Forces and potentials from energy bounds for ¹A′ and ³A′ in He₂H³⁺ (isosceles triangle with apex angle 75°, R = 1.25 bohr)

Two electrons move in the continuum around fixed nuclei: He(1) and H are each a distance R from He(2), at an angle of 75°, where R = 1.25. In atomic units Ĥ = h₁ + h₂ + 1/r₁₂, with h = −∇²/2 − 2/r_He(1) − 2/r_He(2) − 1/r_H. Energies omit the nuclear repulsion, 2/1.25 + 4/1.25 + 2/1.522 ≈ 6.114. The point group is Cs, with He(1) at (0.73, 0, 0), He(2) at (−0.45, −0.42, 0) and H at (−0.55, 0.83, 0). In each of the sectors ¹A′ (totally symmetric) and ³A′, the levels are E₀ ≤ E₁ ≤ …, with each multiplet counted once. What does an enclosure of E₀ prove about the exact state?

Bounds are rounded outwards (lower ones and ρ down, upper ones up), and the factor 2λ + 2c − s is rounded up. Relative widths come from the printed numbers.

Certified lower bounds on the levels of h include −4.773 (1a′), −3.465 (2a′), −2.654 (3a′) and −1.835 (4a′). Their sums bound the levels of Ĥ, as the repulsion is positive. Bazley's projection, 1/r₁₂ ≥ (Q r₁₂ Q)⁻¹ with Q spanned by the pairs of 38 orbitals, restores part of it:

sector | some low configurations without repulsion | Bazley's E₀ ≥ | Bazley's E₁ ≥
¹A′ | (1a′)² −9.546, 1a′ 2a′ −8.238, 1a′ 3a′ −7.427 | −8.513 | −7.097
³A′ | 1a′ 2a′ −8.238, 1a′ 3a′ −7.427, 1a′ 4a′ −6.608 | −7.531 | −6.788

A normalized ψ of K correlated Gaussians has λ = ⟨Ĥ⟩ and r = (Ĥ − λ)ψ. Even with half its kinetic energy, h is certified to stay above −6.8. So with T the electrons' kinetic energy and any s > 0, Ĥ + c ≥ (T + s)/2 for c = 13.6 + s/2. Given ρ ≤ E₁ and μ ≥ ⟨r|(Ĥ + c)⁻¹|r⟩, the weighted Temple inequality bounds λ − E₀ by ε = μ(ρ + c)/(ρ − λ). Where Bazley's bound on E₀ is closer, ε is the distance to that. The part χ of ψ orthogonal to the exact state lies above ρ and has ⟨χ|Ĥ − E₀|χ⟩ ≤ ε, so ‖χ‖² ≤ b = ε/(ρ − λ) and ⟨χ|T|χ⟩ ≤ τ = 2ε + (2λ + 2c − s)b. By hydrogen's inequality ⟨χ|1/r|χ⟩ ≤ ‖χ‖‖∇χ‖, its 1/r₁₂ is at most √(bτ), and its Σ1/r over both electrons twice that. For an operator A ≥ 0, √⟨A⟩ obeys the triangle inequality, so the exact mean lies between the two values (√⟨ψ|A|ψ⟩ ± √⟨χ|A|χ⟩)², once the larger is divided by 1 − b. Each step is rounded outwards, with μ covering the rounding of λ, and each ± has one more unit in its last digit for the rounding of the root before it.

¹A′ has ρ = −7.097, s = 2 and c = 14.6. Some smaller bases give:

K | λ | μ | ε | b | τ | √(T in ψ) ± √τ | exact T
32 | −8.4546 | 0.00550 | 0.0304 | 0.0224 | 0.292 | 1.935 ± 0.542 | [1.9, 6.3]
64 | −8.45654 | 0.000874 | 0.00483 | 0.00356 | 0.0463 | 1.936 ± 0.217 | [2.9, 4.7]
128 | −8.456840 | 9.17×10⁻⁵ | 0.000506 | 0.000373 | 0.00486 | 1.9358 ± 0.0699 | [3.48, 4.03]

At K = 256 (45 s), λ = −8.4568692 and μ = 1.16×10⁻⁵. Rounding up, ε = 0.0000641, b = 0.0000641/1.3598692 = 4.72×10⁻⁵, τ = 2·0.0000641 + 10.29·4.72×10⁻⁵ = 0.000614 and √(bτ) = 0.000171.

A | mean in ψ | its root ± √(bound in χ) | exact mean | relative width
T | 3.74742 | 1.9358 ± 0.0249 | [3.65, 3.85] | 5.3%
1/r₁₂ | 0.99257 | 0.9963 ± 0.0132 | [0.966, 1.020] | 5.4%
Σ1/r_He(1) | 2.77133 | 1.6647 ± 0.0186 | [2.70, 2.84] | 5.1%
Σ1/r_He(2) | 2.98213 | 1.7269 ± 0.0186 | [2.91, 3.05] | 4.7%
Σ1/r_H | 1.68994 | 1.3000 ± 0.0186 | [1.641, 1.739] | 5.8%

³A′ has ρ = −6.788, s = 2 and c = 14.6. Some smaller bases give:

K | λ | μ | ε | b | τ | √(T in ψ) ± √τ | exact T
32 | −7.5111 | 0.00529 | 0.0199 | 0.0276 | 0.376 | 2.226 ± 0.615 | [2.5, 8.4]
64 | −7.51320 | 0.000747 | 0.00805 | 0.0112 | 0.153 | 2.225 ± 0.393 | [3.3, 7.0]
128 | −7.51344 | 9.90×10⁻⁵ | 0.00107 | 0.00148 | 0.0202 | 2.225 ± 0.144 | [4.3, 5.7]

At K = 256 (47 s), λ = −7.513476 and μ = 1.49×10⁻⁵. Rounding up, ε = 0.000161, b = 0.000161/0.725476 = 0.000222, τ = 2·0.000161 + 12.18·0.000222 = 0.00303 and √(bτ) = 0.000821.

A | mean in ψ | its root ± √(bound in χ) | exact mean | relative width
T | 4.95256 | 2.2254 ± 0.0552 | [4.70, 5.21] | 10%
1/r₁₂ | 0.69816 | 0.8356 ± 0.0288 | [0.650, 0.748] | 14%
Σ1/r_He(1) | 2.92714 | 1.7109 ± 0.0407 | [2.78, 3.07] | 9.9%
Σ1/r_He(2) | 2.88170 | 1.6976 ± 0.0407 | [2.74, 3.03] | 10%
Σ1/r_H | 1.54652 | 1.2436 ± 0.0407 | [1.44, 1.65] | 14%

The total energy E is E₀ ∈ [λ − ε, λ] plus the centres' own [6.1141, 6.1142]. The virial theorem gives the force on a uniform stretch, −R dE/dR = E + ⟨T⟩:

state | E | E + ⟨T⟩ | dE/dR | the frame tends to
¹A′ | [−2.3429, −2.3426] | [1.3071, 1.5074] | [−1.21, −1.04] | expand
³A′ | [−1.3996, −1.3992] | [3.3004, 3.8108] | [−3.05, −2.64] | expand

The exact means are ordered (with overlapping ones in braces) as follows.
T: ¹A′ < ³A′
1/r₁₂: ³A′ < ¹A′
Σ1/r_He(1): {¹A′, ³A′}
Σ1/r_He(2): {³A′, ¹A′}
Σ1/r_H: {³A′, ¹A′}